Heisenberg network of six spins with a staggered mode

With Pauli matrices X, Y, Z, and no cut-off on the quanta, whose energy is the unit,
H = h + a†a + gV(a + a†), g = 0.2,
h = X₁X₂ + Y₁Y₂ + Z₁Z₂ + X₂X₃ + Y₂Y₃ + Z₂Z₃ + X₂X₄ + Y₂Y₄ + Z₂Z₄ + X₂X₆ + Y₂Y₆ + Z₂Z₆ + X₃X₄ + Y₃Y₄ + Z₃Z₄ + X₃X₅ + Y₃Y₅ + Z₃Z₅ + X₄X₅ + Y₄Y₅ + Z₄Z₅ + X₄X₆ + Y₄Y₆ + Z₄Z₆ + X₅X₆ + Y₅Y₆ + Z₅Z₆,
V = Z₁ − Z₂ + Z₃ + Z₄ − Z₅ + Z₆.
Enclose the lowest energy E.

Bounds are rounded outwards (lower ones down, upper ones up). Gaps come from the printed numbers.

h has the lowest level −10.464. With |A|² = A†A, dropping |a + gV|² leaves h − 0.04V² ≥ −10.873, where
V² = 6 − 2(Z₁Z₂ − Z₁Z₃ − Z₁Z₄ + Z₁Z₅ − Z₁Z₆ + Z₂Z₃ + Z₂Z₄ − Z₂Z₅ + Z₂Z₆ − Z₃Z₄ + Z₃Z₅ − Z₃Z₆ + Z₄Z₅ − Z₄Z₆ + Z₅Z₆).
The bound ignores the commutators
C = [h, V] = 4i(X₁Y₂ − Y₁X₂ − X₂Y₃ + Y₂X₃ − X₂Y₄ + Y₂X₄ − X₂Y₆ + Y₂X₆ + X₃Y₅ − Y₃X₅ + X₄Y₅ − Y₄X₅ − X₅Y₆ + Y₅X₆),
D = [V, C] = −16(X₁X₂ + Y₁Y₂ + X₂X₃ + Y₂Y₃ + X₂X₄ + Y₂Y₄ + X₂X₆ + Y₂Y₆ + X₃X₅ + Y₃Y₅ + X₄X₅ + Y₄Y₅ + X₅X₆ + Y₅Y₆),
C†C = 224 − 32(Z₁Z₂ − X₁X₃ − Y₁Y₃ − X₁X₄ − Y₁Y₄ − X₁X₆ − Y₁Y₆ + Z₂Z₃ + Z₂Z₄ + Z₂Z₆ + Z₃Z₅ + Z₄Z₅ + Z₅Z₆) + 96(X₂X₅ + Y₂Y₅) + 64(X₃X₄ + Y₃Y₄ + X₃X₆ + Y₃Y₆ + X₄X₆ + Y₄Y₆) + 32(X₁Y₂X₃Y₅ − X₁Y₂Y₃X₅ − Y₁X₂X₃Y₅ + Y₁X₂Y₃X₅ + X₁Y₂X₄Y₅ − X₁Y₂Y₄X₅ − Y₁X₂X₄Y₅ + Y₁X₂Y₄X₅ − X₁Y₂X₅Y₆ + X₁Y₂Y₅X₆ + Y₁X₂X₅Y₆ − Y₁X₂Y₅X₆ − X₂X₃Y₄Y₅ − X₂Y₃X₄Y₅ − Y₂X₃Y₄X₅ − Y₂Y₃X₄X₅ − X₂X₃Y₅Y₆ − X₂Y₃Y₅X₆ − Y₂X₃X₅Y₆ − Y₂Y₃X₅X₆ − X₂X₄Y₅Y₆ − X₂Y₄Y₅X₆ − Y₂X₄X₅Y₆ − Y₂Y₄X₅X₆) + 64(X₂Y₃Y₄X₅ + Y₂X₃X₄Y₅ + X₂Y₃X₅Y₆ + Y₂X₃Y₅X₆ + X₂Y₄X₅Y₆ + Y₂X₄Y₅X₆).

Eigenstates have ⟨[H, Va]⟩ = ⟨(C − V)a − gV²⟩ = 0. Adding cg times this and its adjoint turns the square into |a + g(1 − c)V − gcC|², and leaves h − g²[(1 + c²)V² − c(1 − c)D + c²C†C]. Its lowest level, a lower bound on E for any c, is at least −10.761 at c = 0.05, −10.694 at 0.1, −10.674 at 0.15, −10.699 at 0.2 and −10.772 at 0.25 (near the best of eleven values tried, 10 ms in all). For c = 0.15 the operator is
h − 0.0409V² + 0.0051D − 0.0009C†C.

The adiabatic bound works with the coordinate q = (a + a†)/2 instead. The zero-point energy of an oscillator of frequency κ gives a†a ≥ (1 − κ²)q² − (1 − κ)/2, and what is left can be minimized at each q. The lowest level of h + 0.4qV is concave in q, so it lies above its chords, and its slope is at most 2.4 in size. At q = 0, ±0.2, …, ±1.4 it is at least −10.465, −10.486, −10.549, −10.65, −10.783, −10.942, −11.122, −11.327. With κ = 0.65 the worst piece is −10.465 − 0.105q + 0.5775q² − 0.175, at q ≈ 0.091, so E ≥ −10.645. A finer and wider grid gives −10.618 at κ = 0.7, and a coherent state at q = 0 gives E ≤ −10.464.

Ritz gives −10.561 with 1 quantum, −10.5728 with 2 and −10.574400 with 4. From below, E ≥ x if every 64×64 pivot Fₙ = h + n − x − (n + 1)g²VFₙ₊₁⁻¹V is positive, where a completed square shows Fₙ ≥ n/2 for large n. With that and Ritz at 18 quanta, E is in [−10.5744121, −10.5744120] (60 ms). Relative to the shift from h's level (≈ 0.110) the gaps are 271% (square), 91% (commutator) and 40% (adiabatic).

uncertified means | h | V² | D | C†C
lowest level at c = 0 | −10.45 | 10.47 | 67.68 | 151.26
at c = 0.15 | −10.45 | 10.48 | 67.61 | 150.93
Ritz state, with ⟨a†a⟩ ≈ 0.046 | −10.37 | 10.27 | 66.87 | 161.48

As g varies, with the lower bounds on the left:
g | square | commutator (c) | adiabatic (κ) | E | coherent state
0.05 | −10.490 | −10.477 (0.15) | −10.475 (0.98) | [−10.471, −10.470] | −10.464
0.1 | −10.565 | −10.515 (0.15) | −10.500 (0.93) | [−10.490, −10.489] | −10.464
0.15 | −10.692 | −10.580 (0.15) | −10.555 (0.82) | [−10.524, −10.523] | −10.464
0.2 | −10.873 | −10.674 (0.15) | −10.618 (0.7) | [−10.575, −10.574] | −10.464
0.3 | −11.412 | −11.019 (0.1) | −11.215 (0.1) | [−10.774, −10.773] | −10.741
0.4 | −13.141 | −12.776 (0.05) | −13.173 (0.05) | [−12.711, −12.710] | −12.685